Frustrating spins 2 on a 2×3 grid

All 6 sites have spin s = 2. H = Σ J Sᵢ·Sⱼ over 7 bonds:
J = 1 on 1–2, 4–5
J = −1 on 2–3, 2–5, 5–6
J = x on 1–4, 3–6
As x rises from 0, bound the first point x* at which the ground state's total spin changes.

Bounds are rounded outwards (lower ones down, upper ones up), and the intercepts and slopes of the states' lines are rounded up. Percentages come from the printed bounds.

Write H = A + xB. For x ≤ 0, Lieb–Mattis applies to the sublattices {1,4} and {2,3,5,6}, of spins 2×2 = 4 and 4×2 = 8, so S = 4. Let E be the lowest energy with S = 4, and F that of the other 12 sectors. Certified diagonalization (<0.1 s) gives, at x = 0:
S | multiplets | energy ≥ | slope ⟨B⟩ ≤
0 | 65 | −17.116 | −3.081
1 | 180 | −18.260 | −1.575
2 | 260 | −19.443 | 0.614
3 | 295 | −20.612 | 3.642
4 | 285 | −21.758 | 7.550
5 | 240 | −20.653 | 7.639
6 | 180 | −19.288 | 7.657
7 | 120 | −17.627 | 7.701
The 5 sectors left out have energy ≥ −15.644.

Split B into solvable pieces:
  S₁·S₄ ≥ −2×(2 + 1) = −6
  S₃·S₆ ≥ −2×(2 + 1) = −6
So B ≥ −6 − 6 = −12. By Weyl, F ≥ −20.653 − 12x while E's state at x = 0 gives E ≤ −21.757 + 7.55x, so x* ≥ 1.104/19.55 ≥ 0.0564.

E and F are concave, so they lie above their chords and below their states' lines ⟨A⟩ + x⟨B⟩. The spin holds while one of E's lines is under F's chords, and has changed once one of F's lines is under E's chords. A coarse scan first finds the spin changed at x = 0.5, so start there.
x = 0.5: E ≥ −20.009 with line −17.841 − 4.335x, and F ≥ −20.357 (S = 3) with line −17.761 − 5.19x.
  −21.757 + 7.55x minus F's chord is −1.104 at 0 and 2.375 at 0.5, so x* ≥ 0.5×1.104/3.479 ≥ 0.15.
  −17.761 − 5.19x minus E's chord is 3.997 at 0 and −0.347 at 0.5, so x* ≤ 0.5×3.997/4.344 ≤ 0.47.
x = 0.3: E ≥ −19.764 with line −20.838 + 3.585x, and F ≥ −19.819 (S = 3) with line −19.935 + 0.39x.
  −21.757 + 7.55x minus F's chord is −1.104 at 0 and 0.327 at 0.3, so x* ≥ 0.3×1.104/1.431 ≥ 0.231.
  −19.935 + 0.39x minus E's chord is 1.823 at 0 and −0.054 at 0.3, so x* ≤ 0.3×1.823/1.877 ≤ 0.292.
x = 0.25: E ≥ −20 with line −21.409 + 5.639x, and F ≥ −19.871 (S = 3) with line −20.277 + 1.627x.
  [0, 0.25] is safe: at worst, at 0.25, −19.999 < −19.871.
  −21.409 + 5.639x minus F's chord is −0.12825 at 0.25 and 0.1017 at 0.3, so x* ≥ 0.25 + 0.05×0.12825/0.22995 ≥ 0.2778.
  −19.935 + 0.39x minus E's chord is 0.1625 at 0.25 and −0.054 at 0.3, so x* ≤ 0.25 + 0.05×0.1625/0.2165 ≤ 0.2876.
x = 0.28: E ≥ −19.8454 with line −21.1249 + 4.5698x, and F ≥ −19.8315 (S = 3) with line −20.095 + 0.9413x.
  [0.25, 0.28] is safe: at worst, at 0.28, −19.845 < −19.832.
  −21.1249 + 4.5698x minus F's chord is −0.013856 at 0.28 and 0.06504 at 0.3, so x* ≥ 0.28 + 0.02×0.013856/0.078896 ≥ 0.2835.
  −20.095 + 0.9413x minus E's chord is 0.013964 at 0.28 and −0.04861 at 0.3, so x* ≤ 0.28 + 0.02×0.013964/0.062574 ≤ 0.2845.
x = 0.285: E ≥ −19.8231 with line −21.0611 + 4.344x, and F ≥ −19.8272 (S = 3) with line −20.058 + 0.8104x.
  −21.0611 + 4.344x minus F's chord is −0.01328 at 0.28 and 0.00414 at 0.285, so x* ≥ 0.28 + 0.005×0.01328/0.01742 ≥ 0.2838.
  −20.058 + 0.8104x minus E's chord is 0.014312 at 0.28 and −0.003936 at 0.285, so x* ≤ 0.28 + 0.005×0.014312/0.018248 ≤ 0.2840.

So 0.2838 ≤ x* ≤ 0.2840. The width is 0.070% of the lower end, and Weyl's bound reached 20% of that end. To first order in x, S = 3 would cross at (−20.612 + 21.758)/(7.55 − 3.642) ≈ 0.293. Classical spins start to cant near 0.250. Further diagonalization finds a ground state with S = 3 at x = 0.285 and 0.5; S = 2 at x = 1, 1.5 and 2; S = 3 at x = 3 and 5; S = 4 at x = 10.